Second-order bounds on the valence population of S in HOS⁺

HOS⁺ lies in the yz plane, with z pointing from O to S and H on the +y side. It has O–H = 1.00 Å, O–S = 1.55 Å and ∠HOS = 116°. Ĥ is the Coulomb Hamiltonian of 12 electrons (12 more are frozen) in 9 orbitals: 6a′² 7a′² 8a′² 9a′² 2a″² 10a′² of Hartree–Fock (RHF) in cc-pVDZ, and the 3 virtual combinations closest to the STO-3G space. Its rounded integrals define a finite-basis problem, not the continuum one. Energies are in Eh, with totals counted from E(RHF) = −472.557 Eh. The Fock levels are 6a′ −1.760 (73% on O), 7a′ −1.249 (56% on S), 8a′ −1.025 (58% on O), 9a′ −0.923 (58% on O), 2a″ −0.889 (81% on O), 10a′ −0.694 (88% on S), 3a″ −0.283 (81% on S), 11a′ 0.033 (58% on S) and 12a′ 0.223 (58% on H). Percentages are uncertified weights of orbitals on atoms and, below, of vectors in excitations i → a of the RHF determinant (only the largest are listed).

ψ is the lowest of 1316 ¹A′ states (in Cs), and A is the valence population of S, the number of electrons in its atomic orbitals. Operators are projected on these states. Atomic orbitals are the valence STO-3G functions, projected on the active orbitals and Löwdin-orthogonalized. Enclose ⟨A⟩ in ψ with a width quadratic in the error of the trial states φ: Ritz vectors in the Hartree–Fock determinant's Krylov spaces. A sharp floor under the second level may be used. Bounds are rounded outwards. Widths are taken from the printed bounds; other table entries, intermediate steps and diagnostics use unrounded values.

As exceptions, shares of the width and ratios quoted in the text come from the printed numbers. The bound s on the sine of φ's angle to ψ is rounded up.

The one-electron matrix of A has the rounded eigenvalues 0 (×5), 1 (×4). Filling the unrounded ones from either end with 6 pairs gives A₋ = 2 ≤ A ≤ A₊ = 8. The second ¹A′ level (92% 10a′² → 3a″²), rounded down, is β = 0.025. A verified Cholesky factorization of Ĥ − β plus a rank-one term proves that only ψ lies below it (this step needs the whole matrix, and is not timed below). Let E and a be the means in φ, r = (Ĥ − E)φ, σ = ‖r‖ and f = (A − a)φ. By Temple and Eckart, the sine of φ's angle to ψ is at most s = σ/√(σ² + (β − E)²).

For x ⊥ φ, subtracting [Ĥ, |x⟩⟨φ| − |φ⟩⟨x|] from A leaves ⟨A⟩ unchanged since ψ is an eigenstate (the hypervirial theorem). In φ, the mean becomes a′ = a − 2⟨r, x⟩ and the spread ρ = ‖f − Kx‖, where K is Ĥ − E projected off φ. Splitting ψ along and across φ then puts ⟨A⟩ between a′ ∓ 2sρ + s²(A∓ − a′ ∓ 2σ‖x‖), and solving Kx ≈ f removes the term linear in s.

Krylov 16 has E = −0.0975 and σ = 0.003904, so s = 0.003904/√(0.003904² + 0.1225²) ≈ 0.0319. It has a = 5.17305, ‖f‖ = 0.7248 and ⟨r, f⟩ = 0.000135. On f, K has mean 0.90853 and root mean square 1.0071, so the best multiple is x = (0.90853/1.0071²) f = 0.896 f, with ρ = 0.7248×√(1 − (0.90853/1.0071)²) ≈ 0.313. With x minimizing ρ among m vectors f, Kf, …:
m | ms | ρ | ‖x‖ | a′ | 2sρ | lower | upper
0 | – | 0.725 | 0 | 5.17305 | 0.0462 | 5.123 | 5.223
1 | 8 | 0.313 | 0.649 | 5.17281 | 0.0199 | 5.149 | 5.196
2 | 25 | 0.176 | 0.928 | 5.17251 | 0.0112 | 5.158 | 5.187
4 | 48 | 0.101 | 1.10 | 5.17230 | 0.00642 | 5.162 | 5.182
8 | 71 | 0.0159 | 1.28 | 5.17200 | 0.00101 | 5.1677 | 5.1759
16 | 110 | 0.00272 | 1.29 | 5.17187 | 0.000173 | 5.1684 | 5.1750
32 | 170 | 2.27×10⁻⁶ | 1.29 | 5.17186 | 1.45×10⁻⁷ | 5.1686 | 5.1748

At m = 16 the bounds are 5.17187 − 0.000173 − 0.00101×(3.172 + 0.010) and 5.17187 + 0.000173 + 0.00101×(2.828 + 0.010). The two terms in ρ are then 5.2% of the width, against 92% at m = 0. The last x is 75% 2a″ → 3a″ and 4.2% 2a″² → 3a″², and its largest contributions to a′ − a are −0.00091 (2a″ → 3a″), 0.00036 (9a′ → 11a′) and −0.00033 (8a′ → 11a′).

Diagonalization gives 5.171859, from which these errors are counted. Each row uses the first m within 15% of its best width (before clipping to A's range), and the last column divides its width by 0.108, the distance from RHF's 5.064 to the uncertified true 5.172 (A₋ or A₊ marks a bound no better than that):
φ | dimension | σ | s | error of a | of the last a′ | width at m = 0 | m used | lower | upper | relative width
RHF | 1 | 0.400 | 0.999 | −0.11 | 0.052 | 6.0 | 0 | A₋ | A₊ | 56
Krylov 2 | 2 | 0.178 | 0.867 | −0.090 | 0.0088 | 6.0 | 2 | A₋ | A₊ | 56
Krylov 4 | 4 | 0.0711 | 0.517 | −0.058 | 0.00082 | 3.2 | 4 | 4.1 | 6.1 | 19
Krylov 6 | 6 | 0.0414 | 0.325 | −0.030 | −9.5×10⁻⁵ | 1.7 | 8 | 4.81 | 5.50 | 6.4
Krylov 8 | 8 | 0.0253 | 0.204 | −0.0080 | 2.2×10⁻⁵ | 0.85 | 8 | 5.03 | 5.30 | 2.5
Krylov 12 | 12 | 0.00663 | 0.0542 | 0.0033 | 3.9×10⁻⁵ | 0.19 | 16 | 5.162 | 5.181 | 0.18
Krylov 16 | 16 | 0.00390 | 0.0319 | 0.0012 | 1.8×10⁻⁶ | 0.10 | 16 | 5.1684 | 5.1750 | 0.061
Krylov 24 | 24 | 0.000161 | 0.00132 | 2.5×10⁻⁵ | <10⁻⁸ | 0.0039 | 32 | 5.171853 | 5.171864 | 0.00010

For RHF the commutator gains less than 15%. From Krylov 2 to Krylov 24, s falls 660-fold, the plain width 1500-fold and the corrected one 550000-fold. The RHF value, 5.0642872, is first excluded by Krylov 12, and Krylov 24 proves that correlation in this space raises ⟨A⟩ by 0.107565 to 0.107577. The net charge on S, 6 − ⟨A⟩, lies in [0.828136, 0.828147]. Of the uncertified shift, 0.108, changes of occupation (chiefly 9a′ −0.028, 2a″ −0.070, 3a″ +0.098, 11a′ +0.038 and 12a′ +0.026) supply 0.044. The other 0.064 is off-diagonal, A_pq times the density matrix, with its largest terms from 2a″–3a″ (2×0.395×0.123 ≈ 0.097) and 9a′–11a′ (2×0.282×(−0.0381) ≈ −0.021).

Changing ∠HOS from 116°, with new orbitals, Krylov 24 gives:
∠HOS | RHF | range | s | m | ρ | a′ | lower | upper
90° | 5.08 | [2, 8] | 0.00091 | 32 | 1.3×10⁻⁶ | 5.1894122 | 5.1894095 | 5.1894145
120° | 5.06 | [2, 8] | 0.0015 | 32 | 2.0×10⁻⁶ | 5.167562 | 5.167555 | 5.167568
140° | 5.03 | [2, 8] | 0.0021 | 32 | 6.0×10⁻⁶ | 5.144267 | 5.144254 | 5.144280
160° | 5.01 | [2, 8] | 0.0033 | 32 | 1.4×10⁻⁵ | 5.124212 | 5.124178 | 5.124243

So ⟨A⟩ falls at each step from 90° to 160°.